The size of the ground state of a Coulomb-plus-square-root potential for charmonium, from energies alone

In the continuum in three dimensions, H = −0.625∇² + V(r), in GeV and GeV⁻¹, for two quarks of mass 1.6, with V(r) = −0.2/r + 0.7√r. Without its wavefunction, bound the ground state's kinetic energy ⟨T⟩, ⟨r²⟩, ⟨1/r⟩, the density at the origin, and the polarizability α, defined by the second-order shift −½αF² under a potential Fz. Each gap is relative to the middle of its interval.

Bounds are rounded outwards (lower ones down, upper ones up), and the least transition energy Δ is rounded down. Gaps and other percentages come from the printed numbers.

Validated node counts give 1.1257724 < E < 1.1257725 for the ground state, and put the lowest p level above 1.5032229. So every dipole transition costs at least Δ = 0.37745. The Thomas–Reiche–Kuhn sum Σ(Eₙ − E)|⟨n|z|0⟩|² = 0.625 then gives ⟨r²⟩ ≤ 1.875/Δ ≤ 4.9676 and ⟨T⟩ ≥ 3Δ/4 ≥ 0.28308 (Bertlmann–Martin).

For any f, the ground-state energy E(δ) of H + δf is concave in δ, with slope ⟨f⟩ at 0. So ⟨f⟩ lies between (E(δ) − E)/δ and (E − E(−δ))/δ, which need only lower bounds on E(±δ) and the upper bound on E. A numerical wavefunction was used to choose the size of δ, but any δ gives valid bounds.

For f = T, which changes the mass:
δ | E(δ) above | lower | E(−δ) above | upper | gap
0.1 | 1.15513 | 0.293 | 1.09355 | 0.323 | 9.7%
0.02 | 1.1318558 | 0.3041 | 1.1195754 | 0.3099 | 1.9%
0.004 | 1.1269980 | 0.3063 | 1.1245423 | 0.3076 | 0.42%

For f = r², H − δf is unbounded below, which gives no upper bound:
δ | E(δ) above | lower
0.01 | 1.17068 | 4.49
0.002 | 1.1352537 | 4.740
0.0004 | 1.1276924 | 4.799

For f = 1/r:
δ | E(δ) above | lower | E(−δ) above | upper | gap
0.05 | 1.159375 | 0.672 | 1.091185 | 0.692 | 2.9%
0.01 | 1.1325707 | 0.6798 | 1.1189347 | 0.6838 | 0.59%
0.002 | 1.1271352 | 0.68135 | 1.1244080 | 0.68225 | 0.13%

For f = V′ = 0.2/r² + 0.35/√r:
δ | E(δ) above | lower | E(−δ) above | upper | gap
0.05 | 1.147229 | 0.429 | 1.103731 | 0.441 | 2.8%
0.01 | 1.1301087 | 0.4336 | 1.1214128 | 0.4360 | 0.55%
0.002 | 1.1266415 | 0.43450 | 1.1249024 | 0.43505 | 0.13%

From ⟨T⟩ ≤ 0.3076, Heisenberg's inequality gives ⟨r²⟩ ≥ 1.40625/⟨T⟩ ≥ 4.5716, and its Coulomb version gives ⟨1/r⟩ ≤ √(⟨T⟩/0.625) ≤ 0.70155. The first is exact for a Gaussian and the second for an exponential. At the uncertified true values, ⟨T⟩ ≈ 0.30697, ⟨r²⟩ ≈ 4.8156 and ⟨1/r⟩ ≈ 0.68179, these two inequalities miss by 4.9% and 2.8%, while the sum rule misses ⟨r²⟩ by 3.2% and ⟨T⟩ by 7.8%.

Altogether 4.799 ≤ ⟨r²⟩ ≤ 4.9676. Since α = 2Σ|⟨n|z|0⟩|²/(Eₙ − E), Cauchy–Schwarz with the sum rule gives α ≥ ⟨r²⟩²/2.8125 ≥ 8.18 (Kirkwood), and replacing each denominator by Δ gives α ≤ 2⟨r²⟩/(3Δ) ≤ 8.78. By Schwinger's identity, |ψ(0)|² = ⟨V′⟩/(2.5π) is between 0.055322 and 0.055393.

The same steps, at the smallest δ, for other parameters:
- V = −0.35/r + 0.7√r has Δ = 0.4287 and 0.3215 ≤ ⟨T⟩ ≤ 0.3608, so 3.897 ≤ ⟨r²⟩ ≤ 4.374, which miss the uncertified 4.1882 by 7.0% and 4.4%. Concavity gives ⟨r²⟩ ≥ 4.176, so 6.20 ≤ α ≤ 6.81.